Proving Temple's hypothesis for ¹A₁, ³B₂ and ¹B₂ in B₃¹³⁺ (isosceles triangle with apex angle 90°, R = 0.4 bohr)

Two electrons move in the continuum around fixed nuclei: B(1) and B(3) are each a distance R from B(2), at an angle of 90°, where R = 0.4. In atomic units Ĥ = h₁ + h₂ + 1/r₁₂, with h = −∇²/2 − 5/r_B(1) − 5/r_B(2) − 5/r_B(3). Energies omit the nuclear repulsion, 2·25/0.4 + 25/0.5657 ≈ 169.19. The point group is C2v, with B(1) at (0, 0.28, −0.09), B(2) at (0, 0, 0.19) and B(3) at (0, −0.28, −0.09). In each of the sectors ¹A₁ (totally symmetric), ³B₂ (transforming like y) and ¹B₂, the levels are E₀ ≤ E₁ ≤ …, with each multiplet counted once. How much repulsion must a bound on E₁ keep for Temple's inequality to bound E₀?

Bounds are rounded outwards (lower ones and ρ down, upper ones up). Gaps and widths come from the printed numbers, and the gaps are rounded up.

For a normalized ψ of K symmetrized correlated Gaussians, λ = ⟨Ĥ⟩ is an upper bound and r = (Ĥ − λ)ψ is the residual. If λ < ρ ≤ E₁, then (Ĥ − E₀)(Ĥ − ρ) ≥ 0, which gives Temple's E₀ ≥ λ − ‖r‖²/(ρ − λ). Even with half its kinetic energy, h is certified to stay above −54. So with T the electrons' kinetic energy and any s > 0, Ĥ + c ≥ (T + s)/2 for c = 108 + s/2. Dividing the product by Ĥ + c discounts the residual's short wavelengths, and gives the weighted bound E₀ ≥ λ − μ(ρ + c)/(ρ − λ) for a certified μ ≥ 2⟨r|(T + s)⁻¹|r⟩. Both norms are rounded up far enough to cover the rounding of λ.

The states of h below −5.7 are counted by the eigenvalues above 1 of its Birman–Schwinger kernel. Expanding that in 1950 Sturmians, with a bound on the rest, shows that eigenvalue number 30 is at most 0.957, so there are only 29: 12×a₁ + 7×b₂ + 7×b₁ + 3×a₂. Gaussian orbitals |i⟩ approximate those, and 4×a₁ + 2×b₂ + a₂ + 2×b₁ more, marked °, allow for correlation. Bounds on their residuals prove h ≥ Σ eᵢ|i⟩⟨i| − 5.7(1 − P), where P projects on all 38. These are the main ones used below, with their radius about the centre of charge, their mean inverse distance from each kind of centre (which shows where they sit) and their e:

orbital | √⟨r²⟩ | ⟨1/r_B(1)⟩ | ⟨1/r_B(2)⟩ | e
1a₁ | 0.308 | 3.29 | 4.54 | −40.230
1b₂ | 0.416 | 3.88 | 2.45 | −29.049
2a₁ | 0.430 | 2.75 | 3.92 | −25.026
3a₁ | 0.72 | 1.71 | 2.06 | −16.146
4a₁ | 0.71 | 2.00 | 1.60 | −14.083
2b₂ | 0.73 | 1.75 | 1.80 | −13.274
3b₂ | 0.96 | 1.50 | 1.27 | −11.876
6a₁ | 0.99 | 1.26 | 1.50 | −11.022
12a₁ | 1.8 | 0.75 | 0.86 | −6.355
9b₂° | 0.91 | 2.88 | 2.10 | −1.133
16a₁° | 0.85 | 2.25 | 5.08 | −0.366

Without repulsion a configuration has its bare energy, the sum of its e. A state with an electron outside P is only known to lie above −40.230 − 5.7 = −45.930, a ceiling on every bound from these orbitals. Bazley's projection restores part of the repulsion: by Cauchy–Schwarz, 1/r₁₂ is at least the operator that is (Q r₁₂ Q)⁻¹ on a set Q of configurations and 0 elsewhere, so that replacement lowers every level. A bound is set either by an eigenvalue of the matrix inside Q or by something left outside. Q starts from the lowest two configurations. Each later step adds the lowest one outside if that holds the bound down, and otherwise the one that gains most at that step. The first few give a certificate: with their bare energies D on a diagonal and a rounded matrix M ≥ Q r₁₂ Q, completing squares in D + M⁻¹ − x leaves as many negative ones as there are eigenvalues below x. That is done with the exact M⁻¹ and shown rounded, without terms under 0.0005, and rounding M and x can leave it a little below the table's row for the same configurations. The conclusions use each table's last row, and not these short certificates. Each table also shows how far below λ the two bounds on E₀ fall with that ρ, rounded up.

¹A₁ has 16·17/2 (a₁⊗a₁) + 9·10/2 (b₂⊗b₂) + 9·10/2 (b₁⊗b₁) + 4·5/2 (a₂⊗a₂) = 236 configurations. With K = 256 (84 s), λ = −77.2198582, ‖r‖² = 4.56, s = 20, c = 118 and μ = 1.69×10⁻⁵.

added to Q | its bare energy | ρ set by | ρ | ρ − λ | Temple gap | weighted gap
nothing |  | 1a₁ 2a₁ | −65.26 | 11.9598582 | 0.382 | 0.0000746
(1a₁)² | −40.230 − 40.230 = −80.460 | 1a₁ 2a₁ | −65.26 | 11.9598582 | 0.382 | 0.0000746
1a₁ 2a₁ | −40.230 − 25.026 = −65.256 | Q's matrix | −62.87 | 14.3498582 | 0.318 | 0.0000650
1a₁ 6a₁ | −40.230 − 11.022 = −51.252 | Q's matrix | −62.81 | 14.4098582 | 0.317 | 0.0000648
1a₁ 16a₁° | −40.230 − 0.366 = −40.596 | Q's matrix | −62.75 | 14.4698582 | 0.316 | 0.0000646
1a₁ 12a₁ | −40.230 − 6.355 = −46.585 | Q's matrix | −62.70 | 14.5198582 | 0.315 | 0.0000644
(1b₂)² | −29.049 − 29.049 = −58.098 | Q's matrix | −62.66 | 14.5598582 | 0.314 | 0.0000643
all 236 |  | Q's matrix | −62.38 | 14.8398582 | 0.308 | 0.0000634

Dropping the repulsion already gives ρ > λ. For the first three, with x = −62.809:

rows of M | rows of M⁻¹, to four decimals | diagonal of D + M⁻¹ − x
0.396  −0.043  −0.006 | 2.5552  0.2698  0.0445 | −15.0958
−0.043  0.424  −0.102 | 0.2698  2.4487  0.2610 | 0.0017
−0.006  −0.102  0.963 | 0.0445  0.2610  1.0663 | 12.6233

The quadratic form is about −15.096(v₁ − 0.018v₂ − 0.003v₃)² + 12.623(v₃ + 0.021v₂)² + 0.0010v₂². Outside Q nothing is below (1b₂)² at −58.098, so E₁ ≥ −62.809.

³B₂ has 16·9 (a₁⊗b₂) + 9·4 (b₁⊗a₂) = 180 configurations. With K = 256 (87 s), λ = −67.2294818, ‖r‖² = 4.02, s = 20, c = 118 and μ = 1.80×10⁻⁵.

added to Q | its bare energy | ρ set by | ρ | ρ − λ | Temple gap | weighted gap
nothing |  | 1b₂ 2a₁ | −54.08 | 13.1494818 | 0.306 | 0.0000875
1a₁ 1b₂ | −40.230 − 29.049 = −69.279 | 1b₂ 2a₁ | −54.08 | 13.1494818 | 0.306 | 0.0000875
1b₂ 2a₁ | −29.049 − 25.026 = −54.075 | 1a₁ 2b₂ | −53.51 | 13.7194818 | 0.294 | 0.0000847
1a₁ 2b₂ | −40.230 − 13.274 = −53.504 | Q's matrix | −52.39 | 14.8394818 | 0.271 | 0.0000796
1b₂ 6a₁ | −29.049 − 11.022 = −40.071 | Q's matrix | −52.37 | 14.8594818 | 0.271 | 0.0000796
2a₁ 3b₂ | −25.026 − 11.876 = −36.902 | Q's matrix | −52.35 | 14.8794818 | 0.271 | 0.0000795
2a₁ 9b₂° | −25.026 − 1.133 = −26.159 | Q's matrix | −52.33 | 14.8994818 | 0.270 | 0.0000794
all 180 |  | Q's matrix | −52.21 | 15.0194818 | 0.268 | 0.0000789

Dropping the repulsion already gives ρ > λ. For the first three, with x = −52.392:

rows of M | rows of M⁻¹, to four decimals | diagonal of D + M⁻¹ − x
0.564  −0.044  −0.018 | 1.7848  0.1323  0.0456 | −15.1022
−0.044  0.597  −0.010 | 0.1323  1.6852  0.0262 | 0.0022
−0.018  −0.010  0.733 | 0.0456  0.0262  1.3657 | 0.2537

The quadratic form is about −15.102(v₁ − 0.009v₂ − 0.003v₃)² + 0.254(v₃ + 0.105v₂)² + 0.0006v₂². Outside Q nothing is below 1a₁ 3b₂ at −52.106, so E₁ ≥ −52.392, against the table's −52.39.

¹B₂ has 16·9 (a₁⊗b₂) + 9·4 (b₁⊗a₂) = 180 configurations. With K = 256 (88 s), λ = −66.022316, ‖r‖² = 4.53, s = 20, c = 118 and μ = 2.23×10⁻⁵.

added to Q | its bare energy | ρ set by | ρ | ρ − λ | Temple gap | weighted gap
nothing |  | 1b₂ 2a₁ | −54.08 | 11.942316 | 0.380 | 0.000120
1a₁ 1b₂ | −40.230 − 29.049 = −69.279 | 1b₂ 2a₁ | −54.08 | 11.942316 | 0.380 | 0.000120
1b₂ 2a₁ | −29.049 − 25.026 = −54.075 | 1a₁ 2b₂ | −53.51 | 12.512316 | 0.363 | 0.000115
1a₁ 2b₂ | −40.230 − 13.274 = −53.504 | Q's matrix | −52.32 | 13.702316 | 0.331 | 0.000107
2a₁ 2b₂ | −25.026 − 13.274 = −38.300 | Q's matrix | −52.30 | 13.722316 | 0.331 | 0.000107
1b₂ 3a₁ | −29.049 − 16.146 = −45.195 | Q's matrix | −52.29 | 13.732316 | 0.330 | 0.000107
1b₂ 4a₁ | −29.049 − 14.083 = −43.132 | Q's matrix | −52.28 | 13.742316 | 0.330 | 0.000107
all 180 |  | Q's matrix | −52.17 | 13.852316 | 0.328 | 0.000106

Dropping the repulsion already gives ρ > λ. For the first three, with x = −52.319:

rows of M | rows of M⁻¹, to four decimals | diagonal of D + M⁻¹ − x
0.398  −0.065  −0.008 | 2.5691  0.3376  0.0699 | −14.3909
−0.065  0.513  −0.089 | 0.3376  2.0362  0.2540 | 0.2802
−0.008  −0.089  0.724 | 0.0699  0.2540  1.4132 | 0.2282

The quadratic form is about −14.391(v₁ − 0.023v₂ − 0.005v₃)² + 0.288(v₂ + 0.887v₃)² + 0.0017v₃². Outside Q nothing is below 1a₁ 3b₂ at −52.106, so E₁ ≥ −52.319.

Below, E₀ is enclosed by λ and the smallest gap. Separate Ritz calculations bound E₁ from above. The width of E₀'s enclosure is given relative to the ionization energy (the ion's ground energy, from a separate trial function, less this level's upper bound: −40.208 + 77.219 = 37.011 for ¹A₁, −40.208 + 67.229 = 27.021 for ³B₂, −40.208 + 66.022 = 25.814 for ¹B₂).

sector | leading configurations of E₀ → E₁ (uncertified) | E₀ | width | E₁ | E₁ − E₀
¹A₁ | (1a₁)² (over 99%) → 1a₁ 2a₁ (98%) | [−77.2199216, −77.2198582] | 0.00017% | [−62.38, −62.088] | [14.839, 15.132]
³B₂ | 1a₁ 1b₂ (over 99%) → 1b₂ 2a₁ (96%) | [−67.2295607, −67.2294818] | 0.00029% | [−52.21, −52.117] | [15.019, 15.113]
¹B₂ | 1a₁ 1b₂ (over 99%) → 1a₁ 2b₂ (66%) | [−66.022422, −66.022316] | 0.00041% | [−52.17, −52.077] | [13.852, 13.946]

The second Ritz value of ψ's Gaussians, −62.075 in ¹A₁, −52.081 in ³B₂ and −51.712 in ¹B₂, is above E₁ and would be a false ρ. The lowest triplet is ³B₂, as the same methods give ³A₁ ≥ −63.216, ³B₁ ≥ −57.948 and ³A₂ ≥ −51.028.